Do the charges −1, −1.1 and 1.2 bind at masses 1, 2/3 and 1/2?

In the 3D continuum (ħ = 1), three particles with masses 1, 2/3 and 1/2 and charges −1, −1.1 and 1.2 have
H = p₁²/2 + 3p₂²/4 + p₃² + 1.1/r₁₂ − 1.2/r₁₃ − 1.32/r₂₃.
E is the bottom of the spectrum at zero total momentum.

Final and intermediate bounds are rounded outwards (lower ones down, upper ones up), with their coefficients rounded in the safe direction. Percentages come from the printed numbers.

1. The threshold. The atom 13 has reduced mass 1/3 and energy −0.24 and the atom 23 has reduced mass 2/7 and energy −1089/4375, so binding means E < −1089/4375 ≈ −0.24891. Far away, particle 1 feels −1/(10r), which guarantees some binding but not how much.

2. One exponential. Any state's mean energy bounds E from above. Put r₁₂ = x + y, r₁₃ = x + z, r₂₃ = y + z, with volume r₁₂r₁₃r₂₃ dx dy dz. For the weight exp(−αx − βy − γz), let Π = αβγ. In units of 1/Π³, the overlap (the integral of 1) is 2(α + β + γ)(αβ + αγ + βγ) − 4Π, and the integral of 1/r₁₂ is 2α²β² + (α + β + γ)Π. By parts, ψ = e^(−F) has ⟨p²⟩ = ⟨∇²F⟩/2. Between two exponentials with exponents a, b and a′, b′ at a particle, its p² gives (a + b)(a′ + b′) − (ab′ + a′b)(1 − cos θ), with θ the angle there, and the integral of 1 − cos θ₁ is 4α²(β + γ). Take ψ = exp(−2r₁₃ − 3r₂₃/2).
ψ² has (α, β, γ) = (4, 3, 7), Π = 84 and overlap 2·14·61 − 4·84 = 1372. 1/r₁₂ gives 2·12² + 1176 = 1464, 1/r₁₃ gives 2·28² + 1176 = 2744 and 1/r₂₃ gives 2·21² + 1176 = 2058.
Then p₁² gives 2·2744 = 5488, p₂² gives (3/2)·2058 = 3087 and p₃² gives 2·2744 + (3/2)·2058 = 8575. The kinetic energy is (1/2)·5488 + (3/4)·3087 + 8575 = 54537/4 and the net attraction is −1.1·1464 + 1.2·2744 + 1.32·2058 = 4398.96.
Multiplying the exponents by λ gives ⟨H⟩ ≤ 9.9375λ² − 3.20623λ. At λ ≈ 0.1613, E ≤ −3.20623²/(4·9.9375) ≤ −0.25861. That is 3.9% below −1089/4375.

3. Two exponentials. Take ψ = φ + 2χ/3, with φ = exp(−4r₁₃ − 9r₂₃) and χ = exp(−r₁₂ − 10r₁₃ − 2r₂₃).
φ² has (α, β, γ) = (8, 18, 26), Π = 3744 and overlap 2·52·820 − 4·3744 = 70304. 1/r₁₂ gives 2·144² + 194688 = 236160, 1/r₁₃ gives 2·208² + 194688 = 281216 and 1/r₂₃ gives 2·468² + 194688 = 632736.
Then p₁² gives 4·281216 = 1124864, p₂² gives 9·632736 = 5694624 and p₃² gives 4·281216 + 9·632736 = 6819488. The kinetic energy is (1/2)·1124864 + (3/4)·5694624 + 6819488 = 11652888 and the net attraction is −1.1·236160 + 1.2·281216 + 1.32·632736 = 912894.72.
φχ has (α, β, γ) = (15, 12, 25), Π = 4500 and overlap 2·52·855 − 4·4500 = 70920. 1/r₁₂ gives 2·180² + 234000 = 298800, 1/r₁₃ gives 2·375² + 234000 = 515250 and 1/r₂₃ gives 2·300² + 234000 = 414000. The three 1 − cos θ give 33300, 23040 and 67500.
Then p₁² gives 44·70920 − 4·33300 = 2987280, p₂² gives 27·70920 − 9·23040 = 1707480 and p₃² gives 156·70920 − 98·67500 = 4448520. The kinetic energy is (1/2)·2987280 + (3/4)·1707480 + 4448520 = 7222770 and the net attraction is −1.1·298800 + 1.2·515250 + 1.32·414000 = 836100.
χ² has (α, β, γ) = (22, 6, 24), Π = 3168 and overlap 2·52·804 − 4·3168 = 70944. 1/r₁₂ gives 2·132² + 164736 = 199584, 1/r₁₃ gives 2·528² + 164736 = 722304 and 1/r₂₃ gives 2·144² + 164736 = 206208.
Then p₁² gives 199584 + 10·722304 = 7422624, p₂² gives 199584 + 2·206208 = 612000 and p₃² gives 10·722304 + 2·206208 = 7635456. The kinetic energy is (1/2)·7422624 + (3/4)·612000 + 7635456 = 11805768 and the net attraction is −1.1·199584 + 1.2·722304 + 1.32·206208 = 919416.96.
Relative to φ², the other two have the weights (4/3)·(104/125)³ ≈ 0.7679072 and (4/9)·(13/11)³ ≈ 0.7336172. The sums are about 176809.7 for the norm, 25860220 for the kinetic energy and 2229442 for the attraction.
Multiplying the exponents by λ gives ⟨H⟩ ≤ 146.261λ² − 12.6092λ. At λ ≈ 0.04311, E ≤ −12.6092²/(4·146.261) ≤ −0.27176.

Result: E ≤ −0.27176. The system is bound by at least 0.27176 − 1089/4375 ≥ 0.02284, or about 9.2% of the atom's binding energy. A large basis gives −0.27970 (uncertified), so the proof finds about 74% of the binding.
Step 3's state has ⟨1/r₁₂⟩ ≤ 0.150, ⟨1/r₁₃⟩ ≈ 0.294 and ⟨1/r₂₃⟩ ≈ 0.269. So it stays below −1089/4375 while the coefficient of 1/r₁₂ is under 1.1 + 0.02284/0.150 ≥ 1.25.

Second case. Three particles with masses 1, 2/3 and 1/2 and charges −1, −1.2 and 1.2 have
H = p₁²/2 + 3p₂²/4 + p₃² + 1.2/r₁₂ − 1.2/r₁₃ − 1.44/r₂₃.

1. The threshold. The atom 13 has reduced mass 1/3 and energy −0.24 and the atom 23 has reduced mass 2/7 and energy −1296/4375, so binding means E < −1296/4375 ≈ −0.29623.

2. One exponential. Take ψ = exp(−r₁₃/2 − 13r₂₃/2).
ψ² has (α, β, γ) = (1, 13, 14), Π = 182 and overlap 2·28·209 − 4·182 = 10976. 1/r₁₂ gives 2·13² + 5096 = 5434, 1/r₁₃ gives 2·14² + 5096 = 5488 and 1/r₂₃ gives 2·182² + 5096 = 71344.
Then p₁² gives (1/2)·5488 = 2744, p₂² gives (13/2)·71344 = 463736 and p₃² gives (1/2)·5488 + (13/2)·71344 = 466480. The kinetic energy is (1/2)·2744 + (3/4)·463736 + 466480 = 815654 and the net attraction is −1.2·5434 + 1.2·5488 + 1.44·71344 = 102800.16.
Multiplying the exponents by λ gives ⟨H⟩ ≤ 74.3125λ² − 9.36590λ. At λ ≈ 0.06302, E ≤ −9.36590²/(4·74.3125) ≤ −0.29510. That is 0.38% above −1296/4375.

3. Two exponentials. Take ψ = φ + 2χ/3, with φ = exp(r₁₂ − 10r₁₃ − 6r₂₃) and χ = exp(−r₁₂ − r₁₃ − 10r₂₃).
φ² has (α, β, γ) = (18, 10, 32), Π = 5760 and overlap 2·60·1076 − 4·5760 = 106080. 1/r₁₂ gives 2·180² + 345600 = 410400, 1/r₁₃ gives 2·576² + 345600 = 1009152 and 1/r₂₃ gives 2·320² + 345600 = 550400.
Then p₁² gives −410400 + 10·1009152 = 9681120, p₂² gives −410400 + 6·550400 = 2892000 and p₃² gives 10·1009152 + 6·550400 = 13393920. The kinetic energy is (1/2)·9681120 + (3/4)·2892000 + 13393920 = 20403480 and the net attraction is −1.2·410400 + 1.2·1009152 + 1.44·550400 = 1511078.4.
φχ has (α, β, γ) = (11, 16, 27), Π = 4752 and overlap 2·54·905 − 4·4752 = 78732. 1/r₁₂ gives 2·176² + 256608 = 318560, 1/r₁₃ gives 2·297² + 256608 = 433026 and 1/r₂₃ gives 2·432² + 256608 = 629856. The three 1 − cos θ give 20812, 38912 and 78732.
Then p₁² gives 18·78732 − 9·20812 = 1229868, p₂² gives 55·78732 + 4·38912 = 4485908 and p₃² gives 176·78732 − 106·78732 = 5511240. The kinetic energy is (1/2)·1229868 + (3/4)·4485908 + 5511240 = 9490605 and the net attraction is −1.2·318560 + 1.2·433026 + 1.44·629856 = 1044351.84.
χ² has (α, β, γ) = (4, 22, 22), Π = 1936 and overlap 2·48·660 − 4·1936 = 55616. 1/r₁₂ gives 2·88² + 92928 = 108416, 1/r₁₃ gives 2·88² + 92928 = 108416 and 1/r₂₃ gives 2·484² + 92928 = 561440.
Then p₁² gives 108416 + 108416 = 216832, p₂² gives 108416 + 10·561440 = 5722816 and p₃² gives 108416 + 10·561440 = 5722816. The kinetic energy is (1/2)·216832 + (3/4)·5722816 + 5722816 = 10123344 and the net attraction is −1.2·108416 + 1.2·108416 + 1.44·561440 = 808473.6.
Relative to φ², the other two have the weights (4/3)·(40/33)³ ≈ 2.374526 and (4/9)·(360/121)³ ≈ 11.70493. The sums are about 944013 for the norm, 161432000 for the kinetic energy and 13454000 for the attraction.
Multiplying the exponents by λ gives ⟨H⟩ ≤ 171.007λ² − 14.2519λ. At λ ≈ 0.04167, E ≤ −14.2519²/(4·171.007) ≤ −0.29694.

Result: E ≤ −0.29694. The system is bound by at least 0.29694 − 1296/4375 ≥ 0.00071, or about 0.24% of the atom's binding energy, which step 2's state missed. A large basis gives −0.30251 (uncertified), so the proof finds about 11% of the binding.
Step 3's state has ⟨1/r₁₂⟩ ≤ 0.108, ⟨1/r₁₃⟩ ≈ 0.146 and ⟨1/r₂₃⟩ ≈ 0.380. So it stays below −1296/4375 while the coefficient of 1/r₁₂ is under 1.2 + 0.00071/0.108 ≥ 1.2065.